Barta's bound for the XXZ model on a polyhedron of 8 quadrilaterals and 2 hexagons

For 14 spins 1/2, H = Σ (SᵢˣSⱼˣ + SᵢʸSⱼʸ + 0.5 SᵢᶻSⱼᶻ) over 22 bonds: the path 1–2–…–14, 1–10, 1–12, 2–13, 3–8, 4–7, 5–14, 6–9, 9–14, 11–14. Bound the lowest energy E with total Sᶻ = 0, and the step from E to the lowest energy with Sᶻ = 1.

Bounds are rounded outwards (lower ones down, upper ones up) unless marked “about”, and the stars' minima are rounded down. Errors and the step's range come from the printed bounds.

Rotating the sublattice {1,3,5,7,9,11,13} by π about z (Marshall) makes every exchange element −1/2, so E ≥ min Hψ/ψ for any ψ > 0 on the 3432 configurations with 7 spins down. If a counts antiparallel bonds, ψ = 1 has Hψ/ψ = 2.75 − 0.75a. As a is at most 22 and averages 22×2×7×7/(14×13) = 154/13, −13.75 ≤ E ≤ −6.134.

Take ψ = tᵃ with t = 1.18. Exchanging an antiparallel bond's spins adds −½t^(the change in a) to the diagonal energy. The worst configuration at each a:
a | configurations | down spins of the worst | Hψ/ψ
22 | 2 | {1,3,5,7,9,11,13} | −2.75 − ½(15t⁻⁴ + 6t⁻⁵ + t⁻⁶) ≥ −8.115
18 | 42 | {1,3,4,6,9,11,13} | −1.75 − ½(5 + t⁻¹ + 2t⁻² + 3t⁻³ + 7t⁻⁴) ≥ −8.111
17 | 24 | {1,3,5,6,8,11,13} | −1.5 − ½(2t + 4 + t⁻¹ + 3t⁻² + 2t⁻³ + 5t⁻⁴) ≥ −8.080
16 | 118 | {2,4,5,8,9,10,12} | −1.25 − ½(t² + 2t + 4 + 6t⁻² + 3t⁻⁴) ≥ −8.055
15 | 140 | {2,5,7,8,10,11,13} | −1 − ½(2t + 8 + 2t⁻¹ + 2t⁻² + t⁻³) ≥ −8.050
14 | 474 | {3,4,6,9,10,12,13} | −0.75 − ½(t² + 2t + 11) ≥ −8.127
13 | 444 | {1,3,5,6,8,11,12} | −0.5 − ½(t⁴ + 4t + 8) ≥ −7.830
12 | 670 | {1,4,5,8,9,10,12} | −0.25 − ½(t⁴ + 3t² + 2t + 6) ≥ −7.488
11 | 608 | {1,2,3,5,6,10,11} | −½(t⁴ + t³ + 3t² + 3t + 3) ≥ −7.150
10 | 418 | {1,2,3,5,6,9,10} | 0.25 − ½(4t⁴ + t² + 2t + 3) ≥ −7.004
9 | 304 | {1,4,5,6,7,10,12} | 0.5 − ½(t⁵ + 3t⁴ + t³ + t² + t + 2) ≥ −6.660
8 | 114 | {1,2,3,6,8,9,10} | 0.75 − ½(t⁶ + 4t⁴ + 2t² + 1) ≥ −6.370
7 | 60 | {1,2,3,7,8,12,13} | 1 − ½(2t⁵ + 2t⁴ + 2t² + 1) ≥ −5.119
6 | 8 | {3,4,6…10} | 1.25 − ½(t⁶ + t⁴ + 4t²) ≥ −3.854
5 | 4 | {2…8} | 1.5 − ½(t⁵ + 2t³ + 2t²) ≥ −2.680
4 | 2 | {3…9} | 1.75 − ½(t⁴ + 2t³ + t²) ≥ −1.559
So E ≥ −8.127. Raising t worsens the row a = 14, and lowering it a = 22. Numerically, those values of a hold 22% and 3.6% of the true state's weight.

For comparison, a star of d bonds with Sᶻ = m has its lowest level at −Δ/4 − ½√((d+1)²/4 + (Δ² − 1)m²) if |m| ≤ (d − 1)/2, where Δ = 0.5 is the zz coupling. Its polarized states, at Δd/4, lie higher. H is the sum of the stars of 3 and 4 bonds around {1,3,5,7,9,11,13}, with the minima −0.125 − 4/4 and −0.125 − ½√(2.5² − 0.75×0.5²), so E ≥ −6×1.125 − 1.357 = −8.107.

The eigenvector certifies −7.21548 ≤ E ≤ −7.21547. Barta's and Rayleigh's bounds, each optimized, with parameters counted after symmetry and errors relative to that upper end:
  tᵃ (1 parameter): −8.126 (13%) and −7.060 (2.2%)
  a factor per bond (12 parameters): −7.894 (9.4%) and −7.075 (1.9%)
  + pairs at distance 2 (28 parameters, 0.2 s): −7.617 (5.6%) and −7.168 (0.66%)
  + all pairs (42 parameters, 0.5 s): −7.515 (4.2%) and −7.189 (0.37%)
Rayleigh's best t is about 1.261, and at its unrounded value Barta's bound is about −8.4.

With 6 spins down, such functions give [−7.213, −6.92]. So by them alone the step lies between −7.213 + 7.189 = −0.024 and −6.92 + 7.515 = 0.595, which doesn't even show its sign. That sector's eigenvector certifies [−6.93291, −6.93290], and the two eigenvectors narrow the difference to [0.28256, 0.28258].